Randomly cut springs in a harmonic simple orthorhombic lattice: the zero-point energy

Atoms of mass 1 on the infinite simple orthorhombic lattice have one displacement x each. A site has 2 a-axis bonds, 2 b-axis bonds and 2 c-axis bonds. A bond costs ½K(x_i − x_j)², with K = 2 (a-axis), 1 (b-axis) and 1 (c-axis). Independently, with probability 1/2, each c-axis bond is removed.
Bound the quantum ground-state energy per atom, e, with ħ = 1.

Bounds and ranges, including those in percent, are rounded outwards (lower ends down, upper ends up). Gaps and other percentages come from the printed bounds.

Let ξ = 1 or 0 be the factor on a c-axis bond's stiffness, so that ξ_k = ⟨ξᵏ⟩ = 1/2 for every k ≥ 1. With D the force-constant matrix in mass-weighted coordinates, e = ½ tr √D per atom. This is 1.37394 to 1.37400 if every ξ = 1, and 1.16791 to 1.16821 if every ξ = 0. It is jointly concave in the ξ's and, as a trace norm, jointly convex in their square roots. By Jensen's inequality, the uniform crystal with ξ = 1/2 gives e ≤ 1.2795, and that with ξ = 1/4 = ⟨√ξ⟩² gives e ≥ 1.2269. Raising one ξ lowers D^(−1/2), and with it the slope of e in any other, so e is also concave in the probability. Two pure domains thus give e ≥ 1/2 × 1.37394 + 1/2 × 1.16791 ≥ 1.2709.

At most μ₀ = 1 mode per atom can have ω > 0. The moments μ_k = tr Dᵏ per atom are sums over closed walks on the springs. Staying on one has the weight K(1/m_i + 1/m_j), and stepping to another at the same atom ±K/m. Using one c-axis bond j times brings a factor ξ_j:
μ₁ = 6 + 2ξ₁ = 7
μ₂ = 46 + 24ξ₁ + 4ξ₂ + 2ξ₁² = 121/2
μ₃ = 396 + 276ξ₁ + 72ξ₂ + 36ξ₁² + 8ξ₃ + 12ξ₁ξ₂ = 586
μ₄ = 3654 + 3168ξ₁ + 1024ξ₂ + 632ξ₁² + 192ξ₃ + 288ξ₁ξ₂ + 16ξ₄ + 32ξ₁ξ₃ + 18ξ₂² + 4ξ₁²ξ₂ = 6097

Now 2e sums ω over the modes, and μ_k sums ω²ᵏ. By Hölder's inequality, e ≤ ½√(μ₀μ₁) ≤ 1.3229 and e ≥ ½√(μ₁³/μ₂) ≥ 1.1905. Polynomials that are nonnegative for ω ≥ 0 and have no odd power beyond ω, summed over the modes, do better:
(ω − 2)²(ω − 3)²(ω² + 10ω + 31) = ω⁶ − 32ω⁴ + 583ω² − 1500ω + 1116 ≥ 0, so 3000e ≤ 1116μ₀ + 583μ₁ − 32μ₂ + μ₃, or e ≤ 1.2824.
ω(ω − 3)⁴(ω³ + 12ω² + 52.2ω + 86.4) = ω⁸ − 37.8ω⁶ + 567ω⁴ − 5103ω² + 6998.4ω ≥ 0, so 13996.8e ≥ 5103μ₁ − 567μ₂ + 37.8μ₃ − μ₄, or e ≥ 1.2482.

Such polynomials with n double roots need the moments up to μ_2n, and the best roots are Gauss nodes. The moments are exact, from an expansion in the fluctuations of ξ with the listed number of terms.
n | μ_2n/μ_(2n−1) | terms | e ≥ | e ≤ | gap/upper bound | seconds from n − 1 to n
2 | 10.4 | 76 | 1.2562 | 1.2813 | 2.0% | 0.003
3 | 11.3 | 448 | 1.2687 | 1.2768 | 0.63% | 0.007
4 | 11.9 | 2484 | 1.2724 | 1.2758 | 0.27% | 0.02
5 | 12.4 | 13372 | 1.27380 | 1.27537 | 0.12% | 0.1
6 | 12.7 | 70904 | 1.27437 | 1.27523 | 0.067% | 0.5
8 | 13.1 | 1941894 | 1.27480 | 1.27512 | 0.025% | 20
In all, 1.27480 ≤ e ≤ 1.27512.

The random mixture lies 0.29% to 0.34% above two pure domains. At other probabilities, with n = 7:
probability | μ₁ | μ₂ | e ≥ | e ≤ | excess over domains
0.1 | 7.8 | 72.82 | 1.35434 | 1.35475 | 0.06% to 0.11%
0.25 | 7.5 | 68.125 | 1.32492 | 1.32536 | 0.17% to 0.23%
0.75 | 6.5 | 53.125 | 1.22248 | 1.22313 | 0.23% to 0.31%
0.9 | 6.2 | 48.82 | 1.18984 | 1.19075 | 0.08% to 0.19%